Casimir bounds for Ni₆ as a fan of 4 triangles

All 6 sites are Ni²⁺ (s = 1). H = Σ J Sᵢ·Sⱼ over 9 bonds (model values, cm⁻¹):
J = 12 on 2–3, 3–4
J = 8 on 1–2, 3–6, 4–5
J = −4 on 1–6, 2–6, 4–6, 5–6
Bound E₀, the lowest of its 729 energies, by splitting H into solvable pieces.

Bounds are rounded outwards (lower ones down, upper ones up). Gaps, the slack and its shares come from the printed numbers.

If H is a sum of pieces, E₀ is at least the sum of their lowest eigenvalues. S(A) sums the spins on the sites A, so S(A)² = Σ s(s+1) + 2Σ Sᵢ·Sⱼ. Two such spins of sizes a and b, coupled to c (written a ⊗ b → c), have S(A)·S(B) = [c(c+1) − a(a+1) − b(b+1)]/2. Images are under (1 5)(2 4).

Minimizing each bond, E₀ ≥ −3×8×1×(1 + 1) − 4×4×1×1 − 2×12×1×(1 + 1) = −112. That would need S₃·S(2,4,6) = −3×2 = −6, below its minimum −4.

A star is a site with some of its neighbours. A linear program shares the couplings among stars:
  8 S₂·S(1,3) ≥ −8×1×(2 + 1) = −24; likewise S₄·S(3,5)
  4 S₃·S(2,6) ≥ −4×1×(2 + 1) = −12; likewise S₃·S(4,6)
  −4 S₁·S₆ ≥ −4×1×1 = −4; likewise S₅·S₆
  −4 S₂·S₆ ≥ −4×1×1 = −4; likewise S₄·S₆
Pairs in several pieces get their full J: 8 + 4 = 12 on 2–3; 2×4 = 8 on 3–6 (and pairs equivalent by symmetry). So E₀ ≥ −2×24 − 2×12 − 2×4 − 2×4 = −88. Triangles such as S(1,2,6)² gain nothing. Bicliques such as S(1,3)·S(2,6) gain nothing.

S(A)², S(B)² and S(A)·S(B) commute, so mixed pieces are solvable too, bonded or not:
  8 S₃·S(2,4,6) ≥ −8×1×(3 + 1) = −32
  4 S₂·S(1,3) ≥ −4×1×(2 + 1) = −12; likewise S₄·S(3,5)
  −4 S₆·S(1,2) + 2 S(1,2)² is least at 1 ⊗ 1 → 2: −4×1 + 2×2 = 0 [2 images]
Pairs in several pieces get their full J: 2×4 = 8 on 1–2; 8 + 4 = 12 on 2–3 (and pairs equivalent by symmetry). Subtract the squares' s(s+1) terms, 8×2 = 16. So E₀ ≥ −32 − 2×12 − 16 = −72.

Any state's mean energy bounds E₀ from above. A collinear state with 2, 4, 6 down frustrates 1–6, 5–6 and gives −2×12 − 3×8 − 2×4 + 2×4 = −48. In a coupled state Sᵢ acts as gᵢS(A) (projection theorem), with g = 1 at first. Joining A to B adds the energy K times the product S(A)·S(B), where K = Σ J gᵢgⱼ over the bonds between them:
  Align S(1,3,5) to 3: g = 1/3.
  Align S(2,4,6) to 3: g = 1/3, inner bonds −2×4×1 = −8.
  S(1,3,5) with S(2,4,6), 3 ⊗ 3 → 0: product (0 − 12 − 12)/2 = −12, K = 3×8×(1/3)×(1/3) − 2×4×(1/3)×(1/3) + 2×12×(1/3)×(1/3) = 40/9, energy −160/3.
So E₀ ≤ −8 − 160/3 = −184/3, with S = 0.

method | certified E₀ | relative gap to −65.399
9 bonds | ≥ −112.000 | 71%
+ 40 stars | ≥ −88.000 | 35%
+ 4 triangles | ≥ −88.000 | 35%
+ 3 bicliques | ≥ −88.000 | 35%
5 pieces as above | ≥ −72.000 | 10%
SDP, ⟨O†O⟩ ≥ 0 for O linear in the spins (9 moments, <0.1 s) | ≥ −96.137 | 47%
SDP, O quadratic (75 moments, <0.1 s) | ≥ −66.758 | 2.1%
collinear | ≤ −48.000 | 27%
coupled | ≤ −61.333 | 6.2%
diagonalization (blocks ≤ 40, <0.1 s) | −65.400 to −65.399 | 0

Uncertified ⟨Sᵢ·Sⱼ⟩, averaged over images, in the ground state (coupled state in brackets): −1.542 (−1.333) on 1–2, −0.604 (−1.333) on 1–6, −1.218 (−1.333) on 2–3, 0.743 (1.000) on 2–6, −1.298 (−1.333) on 3–6. The last split's slack, −65.399 + 72 = 6.601, divides among its pieces by how far their means in that state (from unrounded correlations) exceed their minima:
piece | mean | minimum | share with images
−4 S₆·S(1,2) + 2 S(1,2)² | 1.27 | 0 | 38%
8 S₃·S(2,4,6) | −29.87 | −32 | 32%
4 S₂·S(1,3) | −11.04 | −12 | 29%
Rounding makes the shares total 99%.

Diagonalization finds S = 1 for the ground state, not the coupled state's 0. It puts other total spins, led by 0, above −65.111, so at least 0.288 cm⁻¹ higher.